Cutting a C₁₂H₁₂ non-Kekulé diradical with one pentagon into fragments: lower bounds in the extended Hubbard model

The molecule is C₁₂H₁₂, with the SMILES [CH2]C([CH2])=C1C=CC(C(=C)C=C)=C1. Its 12 carbons, numbered in that order, have one π orbital each, and the 12 bonds are 1–2–3, 4–5–6–7–8–9, 10–11, 2–4, 4–12, 7–12 and 8–10. The Hamiltonian is H = −t Σ hᵢⱼ + U Σ nᵢ↑nᵢ↓ + V Σ (nᵢ − 1)(nⱼ − 1), where hᵢⱼ = Σσ (c†ᵢσ cⱼσ + h.c.) hops along a bond. Here t = 1, U = 3 and V = 0.5 on the bonds, so energies are in units of t.

We bound E₀, the lowest energy of this finite lattice model with 12 π electrons, using interacting pieces of at most six atoms.

Bounds are rounded outwards (lower ones down, upper ones up). Gaps and percentages come from the printed numbers.

From above, the best determinant found, with Sᶻ = 1, gives −7.420 and a Lanczos vector of spin 1 over 853,776 determinants gives E₀ ≤ −8.421, with a hopping energy of −12.6. For a lower bound, put xᵢ = nᵢ − 1 and qᵢ = xᵢ²/2. Since Σxᵢ = 0, the on-site terms equal 3Σqᵢ, and any multiple μΣxᵢ can be subtracted. If H is cut into pieces, E₀ is at least the sum of their lowest eigenvalues, each taken over all electron numbers N and spins S (Anderson's bound).

Start with the bonds. Each term is shared equally among those of the 12 pieces that contain it. Here μ = 0. Like pieces share a row.

piece | how many | N, S | energy ≥
−h₁₂ + 3q₁ + q₂ + (1/2)x₁x₂ | 3 | 2, 0 | −1.386001
−h₂₄ + q₂ + q₄ + (1/2)x₂x₄ | 2 | 2, 0 | −1.765565
−h₄₅ + q₄ + (3/2)q₅ + (1/2)x₄x₅ | 5 | 2, 0 | −1.659853
−h₅₆ + (3/2)(q₅ + q₆) + (1/2)x₅x₆ | 1 | 2, 0 | −1.561553
−h₁₀,₁₁ + (3/2)q₁₀ + 3q₁₁ + (1/2)x₁₀x₁₁ | 1 | 2, 0 | −1.308032

So E₀ ≥ −3×1.386001 − 2×1.765565 − 5×1.659853 − 1.561553 − 1.308032 = −18.857983. The pieces' ground states disagree: ⟨q₂⟩ is 0.162 in {1, 2} but 0.219 in {2, 4} (the symmetry-averaged trial state has 0.170). Moving a little of a term to the piece where it contributes the higher energy raises the sum.

The next table tunes the shares, then adds a free-electron piece that spans the whole graph (its minimum is −Σ|one-electron levels|), and then lets overlapping pieces trade terms Sᵢ·Sⱼ, xᵢxⱼ and longer hops that cancel in the sum. Each entry has its own tuned μ. A piece that lies inside a larger one is dropped. A linking piece is a bond that those rings miss, with its neighbours if that makes at most six.

pieces | how many | atoms in each | equal | tuned | free piece | trades | gap/hopping energy | seconds
bonds | 12 | 2 | −18.858 | −18.739 | −12.503 | −12.503 | 32% | 0.9
stars (an atom and its neighbours) | 8 | 3–4 | −10.985 | −9.719 | −9.665 | −9.576 | 9.2% | 2.1
connected triples | 16 | 3 | −12.669 | −11.425 | −10.705 | −10.583 | 17% | 3.0
pentagons with linking pieces | 4 | 5–6 | −9.941 | −8.945 | −8.945 | −8.856 | 3.5% | 8.5
connected sets of four | 23 | 4 | −12.673 | −9.685 | −9.631 | −9.236 | 6.5% | 13
bonds with all their neighbours | 8 | 4–6 | −10.973 | −9.490 | −9.434 | −8.887 | 3.7% | 15

For the pentagons with linking pieces, the three steps remove 66%, 0% and 6% of the equal shares' gap.

Here is a whole certificate on the pentagons with linking pieces, with the shares from the column “tuned” rounded. Here μ = −0.2. A piece's slack is its mean in the trial state less its bound.

piece | copies | N, S | energy ≥ | slack
−(h₁₂ + h₂₃ + h₂₄) − 0.2h₄₅ − 0.3h₄,₁₂ + 3(q₁ + q₂ + q₃) + 2q₄ + 0.1q₅ + 0.2(x₁ + x₂ + x₃) + 0.5(x₁x₂ + x₂x₃ + x₂x₄) + 0.3x₄x₅ + 0.2x₄x₁₂ | 1 | 6, 0 | −2.525 | 0.154
−0.8(h₄₅ + h₆₇) − 0.7(h₄,₁₂ + h₇,₁₂) − h₅₆ + q₄ + 2.9(q₅ + q₆ + q₁₂) + 0.8q₇ + 0.2(x₄ + x₅ + x₆ + x₇ + x₁₂) + 0.2(x₄x₅ + x₇x₁₂) + 0.3x₄x₁₂ + 0.5x₅x₆ + 0.1x₆x₇ | 1 | 5, 1/2 | −2.915 | 0.175
−0.2h₆₇ − 0.7h₇₈ − 0.3(h₇,₁₂ + h₈,₁₀) − 0.6h₈₉ + 0.1(q₆ + q₁₂) + 2.3q₇ + 1.6q₈ + 1.8q₉ − 0.1q₁₀ + 0.1(x₈ + x₉) + 0.4x₆x₇ + 0.5x₇x₈ + 0.3x₇x₁₂ + 0.1x₈x₉ | 1 | 5, 1/2 | −1.565 | 0.189
−0.3h₇₈ − 0.4h₈₉ − 0.7h₈,₁₀ − h₁₀,₁₁ − 0.1q₇ + 1.4q₈ + 1.2q₉ + 3.1q₁₀ + 3q₁₁ + 0.1(x₈ + x₉) + 0.2(x₁₀ + x₁₁) + 0.4x₈x₉ + 0.5(x₈x₁₀ + x₁₀x₁₁) | 1 | 4, 0 | −1.978 | 0.044

So E₀ ≥ −2.525 − 2.915 − 1.565 − 1.978 = −8.983. The slacks add up to 0.562, which is this certificate's gap, and 34% of that lies in the piece on {6, 7, 8, 9, 10, 12}. The best entry in the table of all the cuts gives −8.856 ≤ E₀ ≤ −8.421.